Lower bounds from spin-reflection positivity for a 12-site piece of the square lattice in the Hubbard model

The sites, with one orbital each, lie on a square grid:

     1   2   3   4   5   6   7
 8   9  10              11  12

The 13 nearest-neighbour bonds are 1–2–…–7, 8–9–10, 11–12, 1–9, 2–10, 6–11 and 7–12. The Hamiltonian is H = −t Σ hᵢⱼ + U Σ nᵢ↑nᵢ↓, where hᵢⱼ = Σσ (c†ᵢσ cⱼσ + h.c.) hops along a bond. Here t = 1 and U = 6, so energies are in units of t.

E(M) is the lowest energy of this finite lattice model with 12 electrons and Sᶻ = M, that is, with total spin at least M. We certify these energies and the spin gap.

Bounds are rounded outwards (lower ones down, upper ones up), unless marked ≈. Differences and percentages come from the printed numbers, and errors marked < are rounded up.

Sites 1, 3, 5, 7, 8, 10 and 11 form one sublattice, against five in the other, and we start from half the difference, M = 1. Exchange particles and holes for the down spins, with a sign on one sublattice. A state becomes a 792×792 matrix W, indexed by the occupations a of seven up electrons and b of seven down holes. H acts as L(W) = TW + WT + D∘W, where T is the spinless hopping, ∘ multiplies entries, and D(a, b) = 42 − 6a·b. The cross term is minus a Gram matrix.

Replacing a Hermitian W by |W| can't raise that term and changes no other, so some lowest state has W₀ ⪰ 0 (Lieb). If W ≻ 0 and L(W) ⪰ eW, then E(1) tr(W₀W) = tr(W₀L(W)) ≥ e tr(W₀W). This matrix form of Barta's bound needs only 792×792 factorizations for 627,264 amplitudes. The one-electron levels are ±2.288, ±2.170, ±1.481, ±0.874, ±0.311 and 0 (twice). W = 1 has L(W) = 2T, so the lowest seven give e ≈ 2×(−7.124) = −14.248. The best determinant found gives −4.11010 and a converged Lanczos vector −5.06068. Errors below are measured from the latter, as shares of the correlation energy between the two, 0.95058.

The matrix exp(−βT) is a projected spin-density-wave state, and multiplying its entries by exp(−gD), a Gutzwiller factor, keeps it positive. With tr W² = 1 and δ = 10⁻⁷ added to the diagonal, the largest e and the Rayleigh quotient bracket E(1) (a dash is below −100):

β | g = 0 | g = 0.05 | g = 0.1 | g = 0.2 | g = 0.3
0.15 | [−9.1, −3.1] | [−10.2, −2.5] | [−11.2, −1.9] | [−12.5, −1.1] | [−13.3, −0.6]
0.3 | [−7.9, −4.23] | [−7.4, −3.9] | [−8.7, −3.3] | [−10.9, −2.1] | [−12.3, −1.2]
0.4 | [−21, −4.19] | [−6.5, −4.32] | [−7.5, −3.9] | [−10.0, −2.6] | [−11.7, −1.6]
0.7 | [–, −2.7] | [−23, −4.18] | [−6.7, −4.62] | [−8.1, −3.7] | [−10.4, −2.4]
1.5 | [–, 0.4] | [−51, −2.3] | [−18, −4.0] | [−8.5, −4.50] | [−9.5, −3.2]
3 | [–, 1.7] | [−66, −1.2] | [−29, −3.2] | [−14.0, −4.37] | [−11.5, −3.4]

The best lower bound here, at β = 0.4 and g = 0.05, errs by 151%, and the best upper bound, at β = 0.7 and g = 0.1, by 46%. Lanczos vectors grown from W = 1 needn't be positive, so δ is tuned for their lower bounds.

steps | least eigenvalue of W | δ | E(1) ≥ | error | E(1) ≤ | error
4 | −0.007 | 0.03 | −7.18 | 223% | −4.310 | 79%
8 | −0.01 | 0.1 | −8.41 | 352% | −4.813 | 26%
12 | −0.01 | 0.1 | −10.55 | 577% | −4.961 | 10%
16 | −0.01 | 0.1 | −11.89 | 718% | −5.028 | 3.4%
24 | −0.002 | 0.01 | −10.90 | 614% | −5.0590 | 0.18%
32 | −4×10⁻⁴ | 0.003 | −9.87 | 506% | −5.06057 | 0.012%
48 | −10⁻⁵ | 10⁻⁴ | −7.80 | 288% | −5.06068 | <0.002%

After 141 Lanczos steps, W's eigenvalues begin 0.585, 0.327, 0.211, 0.193 and 0.177, and three of the 792 are below 10⁻⁷. With δ = 10⁻¹⁰ it proves −5.06075 ≤ E(1) ≤ −5.06068, in 6.4 s. Other sectors go the same way.

M | size of W | free electrons | E(M) ≥ | E(M) ≤ | E(M) − E(M − 1)
0 | 924 | −14.248 | −5.0607 | −5.0606 | –
1 | 792 | −14.248 | −5.0608 | −5.0606 | [−0.0002, 0.0001]
2 | 495 | −13.626 | −4.6706 | −4.6705 | [0.3900, 0.3903]
3 | 220 | −11.878 | −3.9653 | −3.9652 | [0.7052, 0.7054]
4 | 66 | −8.916 | −2.9728 | −2.9727 | [0.9924, 0.9926]
5 | 12 | −4.576 | −1.5218 | −1.5217 | [1.4509, 1.4511]
6 | 1 | 0.000 | 0.0000 | 0.0000 | [1.5217, 1.5218]

So E(1) belongs to a triplet, no state lies more than 0.0001 below it, and the lowest state of higher spin is 0.3900 to 0.3903 above it, against 0.622 for free electrons.